Density-matrix bounds for hydrazoic acid (HNNN) as the N2–N3 bond stretches, (8e, 7o)

The model geometry is planar Cs, with these bond lengths in Å: N1–N2 1.23; N2–N3 1.13; N1–H 0.99. Angles: N1–N2–N3 180°, H–N1–N2 116°. From there N2–N3 is set to r = 1, 1.13, 1.4, 1.6 and 1.9 Å, the pieces moving rigidly. At each point H is the Coulomb Hamiltonian of 8 electrons in the 7 natural orbitals of a ¹A′ CASSCF/cc-pVDZ solution, with 7 inner orbitals (7 a′) kept full. This finite model is defined by its integrals in double precision, and its lower bounds say nothing about the continuum.

Orbitals at 1.13 Å (Cs labels; main atomic weights):
1 (a″): π(N1–N2); N1 2p 59%, N2 2p 39%
2 (a′): σ(N2–N3); N3 2p 51%, N2 2p 29%
3 (a″): mixed π; N3 2p 62%, N2 2p 19%
4 (a′): in-plane π(N2–N3); N3 2p 49%, N2 2p 45%
5 (a″): π*(N–N); N2 2p 41%, N3 2p 37%
6 (a′): in-plane π*(N2–N3); N3 2p 50%, N2 2p 41%
7 (a′): σ*(N2–N3); N3 2p 35%, N2 2s 31%, N3 2s 16%

E(r) is H's lowest singlet eigenvalue, in millihartree (mEh) from −163.849 hartree. The correlation energy will mean its depth below the restricted Hartree–Fock solution of H that is reached from Φ, the closed-shell determinant of these orbitals with most weight in that state. How do the lower bounds hold up along this path, and do MP2 or coupled cluster fall below them?

Energy bounds are rounded outwards (lower ones down, upper ones up), and MP2, CCSD and CCSD(T) energies towards E. The bounds' gaps, and the percentages that follow, come from the printed numbers.

⟨H⟩ is linear in the one- and two-electron density matrices (the moments), so its minimum under conditions that every state obeys is a lower bound, here certified in interval arithmetic. The minimizing moments are called the optimum. With annihilators a, occupations n = a†a and their total N, ⟨B†B⟩ ≥ 0 for any linear combination B of monomials aa (D), a†a† (Q) or a†a (G). For aaa (T1) or a†aa (T2), the three-electron terms cancel in ⟨B†B + BB†⟩ ≥ 0. The moments are spin-invariant, and obey the sum rules ⟨X(N − 8)⟩ = ⟨XS_z⟩ = 0 for X = 1 or a†a.

Full CI gives the trial state Ψ (¹A′), which is numerically exact, so the gaps below are the lower bounds' own slack.
r | natural occupations | weight of Φ | correlation energy | E ≤
1 Å | 2.00 1.99 1.96 1.96 0.04 0.04 0.01 | 0.95 | 112 | −80.093
1.13 Å | 1.99 1.98 1.94 1.94 0.07 0.06 0.02 | 0.93 | 138 | −138.624
1.4 Å | 1.97 1.96 1.89 1.87 0.14 0.13 0.05 | 0.85 | 184 | −61.37
1.6 Å | 1.95 1.93 1.88 1.79 0.22 0.16 0.07 | 0.80 | 197 | 16.51
1.9 Å | 1.95 1.95 1.90 1.55 0.45 0.14 0.07 | 0.70 | 209 | 91.04

Lower bounds, with each gap as a share of the correlation energy:
r | DQ | DQG | DQG+T1 | DQG+T1+T2
1 Å | −558 (427%) | −84.09 (3.6%) | −82.84 (2.5%) | −80.544 (0.40%)
1.13 Å | −763 (452%) | −145.48 (5.0%) | −142.99 (3.2%) | −139.441 (0.59%)
1.4 Å | −1030 (526%) | −78.07 (9.1%) | −71.13 (5.3%) | −63.58 (1.2%)
1.6 Å | −1178 (606%) | −9.7 (13%) | 1.27 (7.7%) | 12.90 (1.8%)
1.9 Å | −1399 (713%) | 59.3 (15%) | 73.16 (8.6%) | 87.25 (1.8%)
mean seconds | 0.09 | 0.1 | 0.3 | 1.9

Next is the DQG optimum, uncertified. An eigenvalue is the least value of a condition's mean square over B with coefficients of norm 1 (– if above −10⁻⁵). At 1.9 Å another singlet is so close that the optimum may resemble a mixture of states.
r | DQG gap | largest difference from Ψ's occupations | T1 eigenvalue | T2 eigenvalue | gap closed by T1
1 Å | 3.997 | 0.0061 | −0.0023 | −0.0042 | 31%
1.13 Å | 6.856 | 0.014 | −0.0051 | −0.0093 | 36%
1.4 Å | 16.70 | 0.048 | −0.013 | −0.026 | 42%
1.6 Å | 26.21 | 0.083 | −0.025 | −0.037 | 42%
1.9 Å | 31.74 | 0.13 | −0.035 | −0.047 | 44%

At 1.13 Å, Ψ has the leading weights |2222000⟩ 0.927, |2211110⟩ 0.018, |2220020⟩ 0.016 (digits are occupations of that point's natural orbitals, in order). The DQG optimum violates T2, for example on orbitals 1 [π(N1–N2)], 2 [σ(N2–N3)], 3 [mixed π] and 7 [σ*(N2–N3)]. Take B₁ = a†₃↑a₇↑a₂↑ and B₂ = a†₁↑a₇↑a₂↑ (braces are anticommutators).
rounded mean of | Ψ | DQG
{B₁†, B₁} = n₂↑(1−n₃↑)n₇↑ + (1−n₂↑)n₃↑(1−n₇↑) = n₃↑ − n₂↑n₃↑ + n₂↑n₇↑ − n₃↑n₇↑ | 0.0013 | 0.0000
{B₂†, B₂} = (1−n₁↑)n₂↑n₇↑ + n₁↑(1−n₂↑)(1−n₇↑) | 0.0010 | −0.0003
{B₁†, B₂} = −[n₂↑n₇↑ − (1−n₂↑)(1−n₇↑)]a†₁↑a₃↑ = (1 − n₂↑ − n₇↑)a†₁↑a₃↑ | 0.0002 | 0.0020
The last column's −0.0003 for B₂ is already impossible, and the cross term makes it worse. For B = B₁ − B₂, ⟨B†B + BB†⟩ = 0.0000 − 0.0003 − 2×0.0020 = −0.0043, against 0.0019 in Ψ. Alone, this 2×2 block gives E ≥ −145.19, closing 4.2% of the gap.

That optimum also violates T1, for example on orbitals 2 [σ(N2–N3)], 5 [π*(N–N)] and 7 [σ*(N2–N3)]. For B = a₇↑a₅↓a₂↑, {B†, B} = n₂↑n₅↓n₇↑ + (1−n₂↑)(1−n₅↓)(1−n₇↑) = 1 − n₂↑ − n₅↓ − n₇↑ + n₂↑n₅↓ + n₂↑n₇↑ + n₅↓n₇↑ has the mean 0.0011 in Ψ, but −0.0015 in that optimum. Alone, this inequality gives E ≥ −145.42, closing 0.9% of the gap.

At 1.9 Å, where the DQG gap is largest in mEh, Ψ has the leading weights |2222000⟩ 0.700, |2220200⟩ 0.183, |2202020⟩ 0.035. The DQG optimum violates T1, for example on orbitals 1 [N3 2pπ], 3 [π(N1–N2)] and 6 [π*(N1–N2)]. For B = a₆↑a₃↑a₁↑, {B†, B} = n₁↑n₃↑n₆↑ + (1−n₁↑)(1−n₃↑)(1−n₆↑) = 1 − n₁↑ − n₃↑ − n₆↑ + n₁↑n₃↑ + n₁↑n₆↑ + n₃↑n₆↑ has the mean 0.004 in Ψ, but −0.013 in that optimum. Alone, this inequality gives E ≥ 59.6, closing 0.9% of the gap.

That optimum also violates T2, for example on orbitals 1 [N3 2pπ], 4 [in-plane π(N2–N3)] and 5 [in-plane π*(N2–N3)]. For B = a†₁↓a₅↑a₄↑, {B†, B} = (1−n₁↓)n₄↑n₅↑ + n₁↓(1−n₄↑)(1−n₅↑) = n₁↓ − n₁↓n₄↑ − n₁↓n₅↑ + n₄↑n₅↑ has the mean 0.005 in Ψ, but −0.009 in that optimum. Alone, this inequality gains next to nothing.

MP2, CCSD (iterated from the CISD amplitudes) and CCSD(T) are floating-point values for the same H, on the restricted Hartree–Fock solution that Φ relaxes to.
r | HOMO–LUMO gap (hartree) | MP2 | CCSD | CCSD(T)
1 Å | 0.78 | −75.1 | −79.03 | −79.31
1.13 Å | 0.66 | −135.2 | −136.3 | −137.10
1.4 Å | 0.54 | −35.7 | −54.0 | −59.3
1.6 Å | 0.48 | 67.9 | 26.4 | 18.50
1.9 Å | 0.35 | 154.3 | 95.9 | 92.38
All the values shown lie above the upper bounds, and so above E.

One point's lower bound and another's upper bound enclose E(1.9 Å) − E(1.13 Å), which the trial energies put at 229.664.
conditions | at least | at most | width over that
DQG | 59.3 − (−138.624) = 197.924 | 91.04 − (−145.48) = 236.52 | 17%
DQG+T1 | 73.16 − (−138.624) = 211.784 | 91.04 − (−142.99) = 234.03 | 9.7%
DQG+T1+T2 | 87.25 − (−138.624) = 225.874 | 91.04 − (−139.441) = 230.481 | 2.0%
DQG proves that 1.13 Å is the lowest of these points in this orbital space, whereas DQ cannot rule out 1 Å, 1.4 Å, 1.6 Å or 1.9 Å.